A one-dimensional cluster ABC with contact forces

The real line holds one particle A of mass 9, one particle B of mass 2 and a fixed centre C. H = Σpᵢ²/2mᵢ + Σgᵢⱼδ(xᵢ − xⱼ) over three pairs (ħ = 1), where g(AB) = 1, g(AC) = −4 and g(BC) = −3. Is ABC stable, and where is the bottom E of its spectrum?

Decimal bounds, including those on the margin of stability, are rounded outwards (lower ones down, upper ones up). Percentages come from the printed bounds.

A pair of reduced mass μ has the cusp exp(−κ|x|), with κ = −μg: κ(AB) = −1 × 18/11 = −18/11, κ(AC) = 4 × 9 = 36 and κ(BC) = 3 × 2 = 6. So AC is bound at −½ × 36 × 4 = −72 and BC is bound at −½ × 6 × 3 = −9.

Share each particle's kinetic energy equally among its attractive pairs (one for A, one for B), which then have reduced masses μ(AC) = 9 and μ(BC) = 2. Dropping the AB repulsion leaves E ≥ −Σμg²/2 = −81.

Barta: E is at least the least Hψ/ψ of any positive ψ. The product ψ of the three cusps cancels every δ, and decays in each gap at the rate a = Σκ of the pairs spanning it. With vᵢ = −∂ᵢ ln ψ/mᵢ, the three orderings up to reflection have
ordering | a | v | Hψ/ψ = −Σ½mv² | probability
ABC | 378/11, 42 | −42/11, −42/11, 0 | −7938/121 − 1764/121 = −882/11 | 2/37
ACB | 378/11, 48/11 | −42/11, 0, 24/11 | −7938/121 − 576/121 = −774/11 | 77/148
BAC | 48/11, 42 | −24/11, −46/11, 0 | −576/121 − 9522/121 = −918/11 | 63/148
The least value, in BAC, proves E ≥ −918/11 ≥ −83.4546. The probabilities go as 1/Πa, and averaging gives E ≤ −31122/407 ≤ −76.4668.

The v need not be a gradient. Squaring ∂ᵢ + mᵢvᵢ proves E ≥ −max Σ½mv² whenever the separation speeds of two neighbours, before and after their exchange, add up to at least −2g: −2 for AB, 8 for AC and 6 for BC. The centre C keeps v = 0. The optimum rounds to this, with v reversed and negated in mirror images.
ordering | v | Σ½mv²
ABC | −3.72, −3.76, 0 | 76.4104
ACB | −3.99, 0, 2.24 | 76.65805
BAC | −2.05, −4.01, 0 | 76.56295
In ACB, for instance, AC has 3.99 + 4.01 = 8 with CAB and CB has 2.24 + 3.76 = 6 with ABC. Hence E ≥ −76.65805.

For an upper bound, let the rate in a gap depend freely on the two groups that it separates: a = 35.1 for A–BC, 4.4 for B–AC and 41.2 for C–AB.
ordering | probability, rounded to sum to 1 | v | Σ½mv² | contacts Σga
ABC | 0.0545 | −3.9, −3.05, 0 | 77.75 | 35.1 − 123.6 = −88.5
ACB | 0.5105 | −3.9, 0, 2.2 | 73.29 | −140.4 − 13.2 = −153.6
BAC | 0.4350 | −2.2, −184/45, 0 | 80.08 | 4.4 − 164.8 = −160.4
The unrounded entries give E ≤ −76.5263, and sums of 3, 8 and 24 such functions give −76.5472, −76.5672 and −76.5700 (0.51 s).

Against E ≤ −76.5700, relative gaps are 5.8% for shared kinetic energy, 9.0% for Barta and 0.042% for the unrounded v, whose bound is −76.6022 (7 ms). Dropping the AB repulsion lowers that to −81.000. Uncertified, the optimum's multipliers (and the trial state) give probability 0.499 (0.504) to ACB, 0.446 (0.442) to BAC and 0.055 (0.054) to ABC, while ⟨δ⟩ is 3.65 (3.71) for AB, 35.86 (35.87) for AC and 4.47 (4.46) for BC.

Thresholds are −72 for B + AC, −9 for A + BC and 0 for C + AB. So ABC is stable, by at least 4.5700 and at most 4.6022, against B + AC.